Order of two Bloch levels at Γ in a tetragonal lattice with space group P4/ncc

A particle in the infinite continuum has H = −∇² + V, with

V = −0.4 C₁ − 0.2 C₂ + 0.2 C₃ + 0.3 C₄
C₁ = cos 2z
C₂ = sin x sin y
C₃ = sin x sin 2z + sin y sin 2z
C₄ = sin 2x cos y sin z − cos x sin 2y sin z

The coordinates are the phases bᵢ·r of the cell's reciprocal basis, so ∇² = ∂x² + ∂y² + 0.25∂z², with energies in units of ħ²b₁²/2m. Reciprocal vectors G = (h, j, l) have integer entries, and |G|² = h² + j² + 0.25l².

At Bloch vector k = (0, 0, 0), sector A is odd under (x, y, z) → (−x + π, y, z + π), (y, x, z + π) and (−x, −y, −z). Sector B is even under (x + π, y + π, −z), and odd under (−x + π, y, z + π) and (y, x, z + π). Bound their lowest levels, E_A and E_B, and Δ = E_B − E_A.

Bounds are rounded outwards (lower ones down, upper ones up). Percentages, and bounds on Δ for this V, come from the printed numbers.

Term by term V ≥ −(0.4×1 + 0.2×1 + 0.2×2 + 0.3×2) = −1.6, and subdividing the cell proves V ≥ v = −0.766.

Sector A has symmetrized waves of kinetic energy 0.25, 1.25, 2.25, …, of which eleven are needed.

function | kinetic energy t | mean square
f₁ = sin z | 0.25 | 1/2
f₂ = sin x cos z + sin y cos z | 1.25 | 1/2
f₃ = sin x sin y sin z | 2.25 | 1/8
f₄ = sin 3z | 2.25 | 1/2
f₅ = sin x cos 3z + sin y cos 3z | 3.25 | 1/2
f₆ = sin x sin y sin 3z | 4.25 | 1/8
f₇ = sin 2x cos y − cos x sin 2y | 5 | 1/2
f₈ = sin 2x cos y cos 2z − cos x sin 2y cos 2z | 6 | 1/4
f₉ = sin 5z | 6.25 | 1/2
f₁₀ = sin x cos 5z + sin y cos 5z | 7.25 | 1/2
f₁₁ = sin 2x cos y cos 4z − cos x sin 2y cos 4z | 9 | 1/4

C₁f₁ = −(1/2) f₁ + (1/2) f₄
C₂f₁ = f₃
C₃f₁ = (1/2) f₂ − (1/2) f₅
C₄f₁ = (1/2) f₇ − (1/2) f₈
Vf₁ = 0.2 f₁ + 0.1 f₂ − 0.2 f₃ − 0.2 f₄ − 0.1 f₅ + 0.15 f₇ − 0.15 f₈
C₁f₄ = (1/2) f₁ + (1/2) f₉
C₂f₄ = f₆
C₃f₄ = (1/2) f₂ − (1/2) f₁₀
C₄f₄ = (1/2) f₈ − (1/2) f₁₁
Vf₄ = −0.2 f₁ + 0.1 f₂ − 0.2 f₆ + 0.15 f₈ − 0.2 f₉ − 0.1 f₁₀ − 0.15 f₁₁

So f₁ has energy θ = 0.25 + 0.2 = 0.45, and squared couplings (after normalization) w₂ = 0.1² = 0.01, w₃ = 0.2²/4 = 0.01, w₄ = 0.2² = 0.04, w₅ = 0.1² = 0.01, w₇ = 0.15² = 0.0225 and w₈ = 0.15²/2 = 0.01125. Orthogonal to f₁ and f₄, H ≥ t + v ≥ 1.25 − 0.766 = 0.484. So E = 0.327 is a lower bound if the Schur complement of H − E on f₁ and f₄ is nonnegative. Each other function lowers that by at most the product of its couplings over t + v − E, which leaves 1/2 × [[a, b], [b, c]], with
a = 0.123 − 0.01/0.157 − 0.01/1.157 − 0.01/2.157 − 0.0225/3.907 − 0.01125/4.907 ≥ 0.0379
c = 1.923 − 0.01/0.157 − 0.01/3.157 − 0.01125/4.907 − 0.04/5.157 − 0.01/6.157 − 0.01125/7.907 ≥ 1.843
|b| = |−0.2 − 0.01/0.157 + 0.01125/4.907| ≤ 0.2615
As a > 0 and ac ≥ b², E_A ≥ 0.327. From above, f₁ + u f₄ has energy (0.45 − 0.4 u + 2.25 u²)/(1 + u²), and u = 0.11 gives E_A ≤ 0.429.

Sector B starts at t = 0.25, 1.25, 2.25, …, of which ten are needed.

function | t | mean square
g₁ = cos z | 0.25 | 1/2
g₂ = sin x sin z + sin y sin z | 1.25 | 1/2
g₃ = sin x sin y cos z | 2.25 | 1/8
g₄ = cos 3z | 2.25 | 1/2
g₅ = sin x sin 3z + sin y sin 3z | 3.25 | 1/2
g₆ = sin x sin y cos 3z | 4.25 | 1/8
g₇ = sin 2x cos y sin 2z − cos x sin 2y sin 2z | 6 | 1/4
g₈ = cos 5z | 6.25 | 1/2
g₉ = sin x sin 5z + sin y sin 5z | 7.25 | 1/2
g₁₀ = sin 2x cos y sin 4z − cos x sin 2y sin 4z | 9 | 1/4

C₁g₁ = (1/2) g₁ + (1/2) g₄
C₂g₁ = g₃
C₃g₁ = (1/2) g₂ + (1/2) g₅
C₄g₁ = (1/2) g₇
Vg₁ = −0.2 g₁ + 0.1 g₂ − 0.2 g₃ − 0.2 g₄ + 0.1 g₅ + 0.15 g₇
C₁g₄ = (1/2) g₁ + (1/2) g₈
C₂g₄ = g₆
C₃g₄ = −(1/2) g₂ + (1/2) g₉
C₄g₄ = −(1/2) g₇ + (1/2) g₁₀
Vg₄ = −0.2 g₁ − 0.1 g₂ − 0.2 g₆ − 0.15 g₇ − 0.2 g₈ + 0.1 g₉ + 0.15 g₁₀

Here θ = 0.25 − 0.2 = 0.05, and w₂ = 0.1² = 0.01, w₃ = 0.2²/4 = 0.01, w₄ = 0.2² = 0.04, w₅ = 0.1² = 0.01 and w₇ = 0.15²/2 = 0.01125. Keeping g₁ and g₄, with E = 0.0021 below 1.25 − 0.766:
a = 0.0479 − 0.01/0.4819 − 0.01/1.4819 − 0.01/2.4819 − 0.01125/5.2319 ≥ 0.01422
c = 2.2479 − 0.01/0.4819 − 0.01/3.4819 − 0.01125/5.2319 − 0.04/5.4819 − 0.01/6.4819 − 0.01125/8.2319 ≥ 2.21192
|b| = |−0.2 + 0.01/0.4819 + 0.01125/5.2319| ≤ 0.1771
As a > 0 and ac ≥ b², E_B ≥ 0.0021. From above, g₁ + u g₄ has energy (0.05 − 0.4 u + 2.25 u²)/(1 + u²), and u = 0.09 gives E_B ≤ 0.0320.

So far −0.4269 ≤ Δ ≤ −0.295, which already puts B lower. Now let P project on a sector's n functions of least kinetic energy, listed above or not. Ritz's upper bound ignores the rest. Schur's lower bound keeps the couplings to them, but lowers V to −0.766 among them. Aronszajn's lowers W = V + 0.766 ≥ 0 to WP(PWP)⁻¹PW, and also bounds the second level, which Temple's inequality needs.

sector | n | Ritz (upper) | Schur | Aronszajn | Temple | (upper − best lower)/splitting | time
A | 1 | 0.45 | 0.32 | 0.33 | −0.61 | 32% | 5 ms
A | 4 | 0.3988 | 0.3891 | 0.3893 | 0.3326 | 2.5% | 4 ms
A | 9 | 0.3925 | 0.3909 | 0.3909 | 0.3784 | 0.42% | 5 ms
A | 21 | 0.391176 | 0.391151 | 0.391151 | 0.390708 | 0.0066% | 6 ms
A | 47 | 0.39115386 | 0.39115357 | 0.39115357 | 0.39114397 | 7.7×10⁻⁵% | 9 ms
B | 1 | 0.050 | −0.010 | −0.005 | −0.125 | 15% | 4 ms
B | 4 | 0.0202 | 0.0125 | 0.0128 | 0.0015 | 2.0% | 4 ms
B | 9 | 0.01409 | 0.01397 | 0.01397 | 0.01351 | 0.032% | 4 ms
B | 21 | 0.0139873 | 0.0139851 | 0.0139851 | 0.0139660 | 0.00058% | 6 ms

Hence −0.37716876 ≤ Δ ≤ −0.37716627, and B is lower. Among all the levels at this k (uncertified), E_A is band 3 and E_B is band 2.

First-order perturbation theory gives Δ = −0.4. Second order gives 0.45 − 0.01/1 − 0.05/2 − 0.01/3 − 0.0225/4.75 − 0.01125/5.75 ≈ 0.4050 for A, which is provably too high, by about 3.7% of |Δ|. For B it gives 0.05 − 0.01/1 − 0.05/2 − 0.01/3 − 0.01125/5.75 ≈ 0.0097, which is provably too low, by about 1.1% of |Δ|.

With λV in place of V, the two unrounded second-order sums predict Δ ≈ −0.4 λ + 0.004737 λ².

λ | predicted | certified Δ
−1 | 0.405 | [0.392, 0.393]
0.25 | −0.0997 | [−0.0995, −0.0994]
0.5 | −0.199 | [−0.197, −0.196]
1 | −0.395 | [−0.378, −0.377]
2 | −0.781 | [−0.569, −0.568]
4 | −1.52 | [−0.454, −0.453]